Certifying the spin gap of 3-aminoacrolein in the Pariser–Parr–Pople model

The molecule is C₃H₅NO, with the SMILES NC=CC=O. Its five heavy atoms, numbered in that order, have one π orbital each, and the four bonds are 1–2–3–4–5. The Hamiltonian is H = −t Σ hᵢⱼ + Σ εᵢnᵢ + U Σ nᵢ↑nᵢ↓ + Σ Vᵢⱼ(nᵢ − zᵢ)(nⱼ − zⱼ), where hᵢⱼ = Σσ (c†ᵢσ cⱼσ + h.c.) hops along a bond. Here t = 2.4 eV and U = 11.26 eV. The site energy εᵢ is −10 eV on nitrogen 1, −4 eV on oxygen 5, and 0 elsewhere. The core charge zᵢ is 2 on atom 1, and 1 elsewhere. The geometry is idealized as flat, with bonds of 1.4 Å and 120° angles; 1–2–3–4 and 2–3–4–5 are trans. The last sum has each pair of atoms once. At r Å apart, Vᵢⱼ is Ohno's form U/√(1 + (Ur/14.4)²) rounded to 0.01 eV, which at the shortest distances gives 7.59 eV at 1.40 Å, 5.25 eV at 2.425 Å and 3.67 eV at 3.704 Å.

For six π electrons in this finite lattice model, E(S) is the lowest energy with total spin S. Which spin lies lowest, and by how much?

Bounds are rounded outwards (lower ones down, upper ones up). Gaps and percentages come from the rounded numbers.

The Hückel levels are −10.576, −5.396, −2.582, 0.851 and 3.703 eV, so six free electrons close a shell below a gap of 3.433 eV. Atom by atom, the frontier orbitals are (0.16, −0.50, −0.70, −0.25, 0.43) at −2.582 eV and (0.15, −0.67, 0.09, 0.64, −0.32) at 0.851 eV.

S | multiplets | free electrons | E(S) ≤ (numerical eigenvector)
0 | 50 | −37.11 | −22.533
1 | 45 | −33.68 | −20.330
2 | 5 | −24.58 | −14.538

The trial states suggest Δ = E(1) − E(0) ≈ 2.203 eV, but a positive lower bound on Δ needs a lower bound on E(1) above −22.533 eV. We minimize ⟨H⟩ over moments for which ⟨A†B⟩ is a positive semidefinite matrix, and verify the dual solution in interval arithmetic. The sector enters as ⟨A†Z⟩ = 0 for Z = Σnᵢ − 6 and the total Sᶻ − S and S⁺, which annihilate a multiplet's top state. Operators that lead to an impossible sector are set to annihilate the state. Rung 0 draws A and B from 1, cᵢσ, nᵢ, nᵢ↑nᵢ↓, cᵢ↑cᵢ↓ and the spins Sᵢ, and each later rung adds a family, all together with adjoints, spin-rotated images and i ↔ j.

rung | added | moments | seconds | E(0) ≥ | E(1) ≥ | Δ ≥ | Δ ≤
0 | – | 80 and 145 | 0.1 | −25.059 | −22.467 | 0.066 | 4.729
1 | nᵢ↓cᵢ↑ on the 5 atoms | 110 and 205 | 0.1 | −23.655 | −21.347 | 1.186 | 3.325
2 | c†c and cc on all 10 pairs (the D, Q and G conditions) | 260 and 595 | 1.5 | −22.561 | −20.331 | 2.202 | 2.231
3 | Sᶻᵢcⱼ↑ + S⁻ᵢcⱼ↓ on the 4 bonds | 305 and 685 | 2.3 | −22.560 | −20.331 | 2.202 | 2.230
4 | nᵢcⱼ↑ on the 4 bonds | 380 and 841 | 2.3 | −22.549 | −20.331 | 2.202 | 2.219

Rung 0 is the first to prove Δ > 0, and the last bracket is 0.77% as wide as the expected gap. For the other spins, a certified diagonalization gives E(2) ≥ −14.539 eV. So the ground state is a singlet, and these bounds put every other spin at least 2.202 eV higher. Here the sectors are small enough for verified Cholesky factorizations of H − E. With the numerical eigenvectors they give −22.5334 ≤ E(0) ≤ −22.5333 eV and −20.3301 ≤ E(1) ≤ −20.3300 eV, so 2.2032 ≤ Δ ≤ 2.2034 eV. The differences of each rung's two lower bounds, 2.308, 2.230, 2.229 and 2.218 eV from rung 1 on, are only estimates. At rung 4, a rotation-invariant mixture with only ⟨S²⟩ ≥ 2 has 380 moments and gives E(1) ≥ −20.392 eV, a loss of 0.061 eV. Keeping Sᶻ = 1 but dropping the condition on S⁺ gives −20.331 eV, with no loss at these digits.

Some uncertified moments at rung 4, beside the trial states', are:

moment | S = 0, optimum | S = 0, trial | S = 1, optimum | S = 1, trial
⟨Sᶻ₁⟩ | 0.000 | 0.000 | 0.207 | 0.207
⟨Sᶻ₂⟩ | 0.000 | 0.000 | 0.284 | 0.284
⟨Sᶻ₃⟩ | 0.000 | 0.000 | 0.253 | 0.254
⟨Sᶻ₄⟩ | 0.000 | 0.000 | 0.044 | 0.044
⟨Sᶻ₅⟩ | 0.000 | 0.000 | 0.211 | 0.211
⟨h₁₂⟩ | 1.060 | 1.060 | 0.930 | 0.930
⟨h₂₃⟩ | 1.486 | 1.490 | 0.604 | 0.603
⟨h₃₄⟩ | 0.899 | 0.895 | 1.201 | 1.200
⟨h₄₅⟩ | 1.538 | 1.543 | 1.259 | 1.260
electrons per orbital at −5.396 | 1.961 | 1.964 | 1.921 | 1.921
electrons per orbital at −2.582 | 1.887 | 1.889 | 1.176 | 1.175
electrons per orbital at 0.851 | 0.197 | 0.192 | 0.954 | 0.954
electrons per orbital at 3.703 | 0.067 | 0.066 | 0.163 | 0.163